Zero-range trimers of two neutrons in a spin singlet and a ¹²Be core

Two neutrons in a spin singlet and a ¹²Be core are at rest in the continuum, with orbital angular momentum L = 0. Units are MeV and fm, with ħ²/2m = 20.74 and 1.74. The n–¹²Be and n–n pairs have zero-range s-wave forces, which act only while the third particle's wave number q is below Λ = 2. The scattering length is a₁ = −3, −10, −100, ∞, 50, 15 or 6 for the first, with a₂ = −18.7. Enclose the trimers' energies E = −B.

Bounds and ranges are rounded outwards (lower ends down, upper ends up), with λ and each entry of Schur's maximum rounded up. Percentage excesses come from the printed bounds.

Counting levels. Below the dimer threshold, the number of levels under −B equals the number of eigenvalues above 1 of the Skorniakov–Ter-Martirosian kernel K(q, q′) on 0 < q < Λ (Birman–Schwinger). With k = ħ²/2m, a pair ij and its spectator l have kinetic energy κp² + νq², where κ = kᵢ + kⱼ and ν = kₗ + kᵢkⱼ/κ, and d(q) is the pair's inverse scattering amplitude. Passing a particle k from a pair κ to a pair κ′ contributes w/(π sin φ) times the Legendre function Q₀(z) = artanh(1/z), where sin φ = k/√(κκ′) and w counts the exchanges:
n–¹²Be has κ = 22.48 and ν ≈ 22.35, so d₁(q) = √(0.9940q² + 0.04448B) − 1/a₁;
n–n has κ = 41.48 and ν = 12.11, so d₂(q) = √(0.2919q² + 0.02411B) − 1/a₂;
w = 1 and sin φ ≈ 0.07740 give K₁₁ ≈ 4.112 Q₀[(22.48q² + 22.48q′² + B)/(3.48qq′)]/√(d₁(q) d₁(q′));
w = √2 and sin φ ≈ 0.6792 give K₁₂ ≈ 0.6628 Q₀[(41.48q² + 22.48q′² + B)/(41.48qq′)]/√(d₁(q) d₂(q′)).
K is symmetric, and its other blocks vanish. These decimals are rounded, and everything is calculated from the unrounded κ, ν and sin φ.

Scale invariance. At B = 1/a = 0 and without the cut-off, each block multiplies q^(is − 1/2) by 2w sinh(φs)/[s sin 2φ cosh(πs/2)], with q measured in units of √κ. At s = 0 these form the matrix [1.0040, 2.1182; 2.1182, 0], whose top eigenvalue is at most λ = 2.679. It falls to 1 at s₀ ∈ [1.10437, 1.10438], so when every a is infinite there is an Efimov tower, with energy ratios tending to exp(2π/s₀) ≈ 295.7. Since Q₀ is positive and falls as B grows, Schur's test rules out levels below −B if d(q) ≥ λq√(ν/κ) for all q < Λ. Take a₁ = −100. The worst q is Λ, so B ≤ max of κ(λΛ√(ν/κ) + 1/a)² − νΛ², that is of 550 and 287.

Sharper tests. A trace of K² or K⁴ below 1 also excludes levels. For two-sided bounds, K is interpolated at n Gauss points on each of about 6 panels (more at shallower depths). Analyticity bounds the error in the Hilbert–Schmidt norm by a δ ∝ 3⁻ⁿ, and no eigenvalue moves by more. For the lowest level:
test | B ≥ | B ≤ | its excess over the best lower bound | time
Schur's test | – | 550 | 13410% | <0.01 s
tr K² < 1 | – | 7.51 | 84% | 0.06 s
tr K⁴ < 1 | – | 4.65 | 14% | 0.07 s
n = 7, δ ≈ 0.068 | 1.9 | 5.8 | 42% | 0.1 s
n = 10, δ ≈ 0.0025 | 4.01 | 4.13 | 1.4% | 0.1 s
n = 14, δ ≈ 3.1×10⁻⁵ | 4.0705 | 4.0719 | 0.018% | 0.1 s
n = 19, δ ≈ 1.3×10⁻⁷ | 4.071181 | 4.071196 | 0.00037% | 0.2 s
At that level K's largest eigenvalues in size are about 1.000, −0.613, 0.191, −0.125 and 0.039; all but the 1 are slack in the traces. The leading eigenvector is 62% n–¹²Be and 38% n–n. As the depth below threshold shrinks, the three highest eigenvalues rise (uncertified; the trace runs over all, unrounded):
depth | first | second | third | tr K²
400 | 0.0448 | 0.00021 | 1.5×10⁻⁶ | 0.002791
40 | 0.3878 | 0.0233 | 0.00180 | 0.2074
4 | 1.004 | 0.1929 | 0.0395 | 1.444
0.4 | 1.448 | 0.4771 | 0.1530 | 3.225
0.04 | 1.666 | 0.7240 | 0.2995 | 4.630
0.0004 | 1.759 | 0.9091 | 0.4728 | 5.651
4×10⁻⁶ | 1.761 | 0.9189 | 0.4901 | 5.729

The spectrum, with n = 19 (14 for the last column) and up to five levels. Depths are measured from the threshold.
a₁ | threshold B | depths of the levels | any other is shallower than
−3 | 0 | [1.222, 1.223] | 9×10⁻⁸
−10 | 0 | [3.107, 3.108] | 9×10⁻⁸
−100 | 0 | [4.071, 4.072] | 9×10⁻⁸
∞ | 0 | [4.187, 4.188]; [0.001215, 0.001216] | 9×10⁻⁸
50 | 0.008992 | [4.415, 4.416]; [0.007845, 0.007847] | 9×10⁻⁷
15 | 0.09991 | [4.908, 4.909]; [0.005865, 0.005866] | 1×10⁻⁵
6 | 0.6244 | [5.777, 5.778] | 6×10⁻⁵
At a₁ = −3, −10 and −100 the trimer is Borromean, as no pair binds.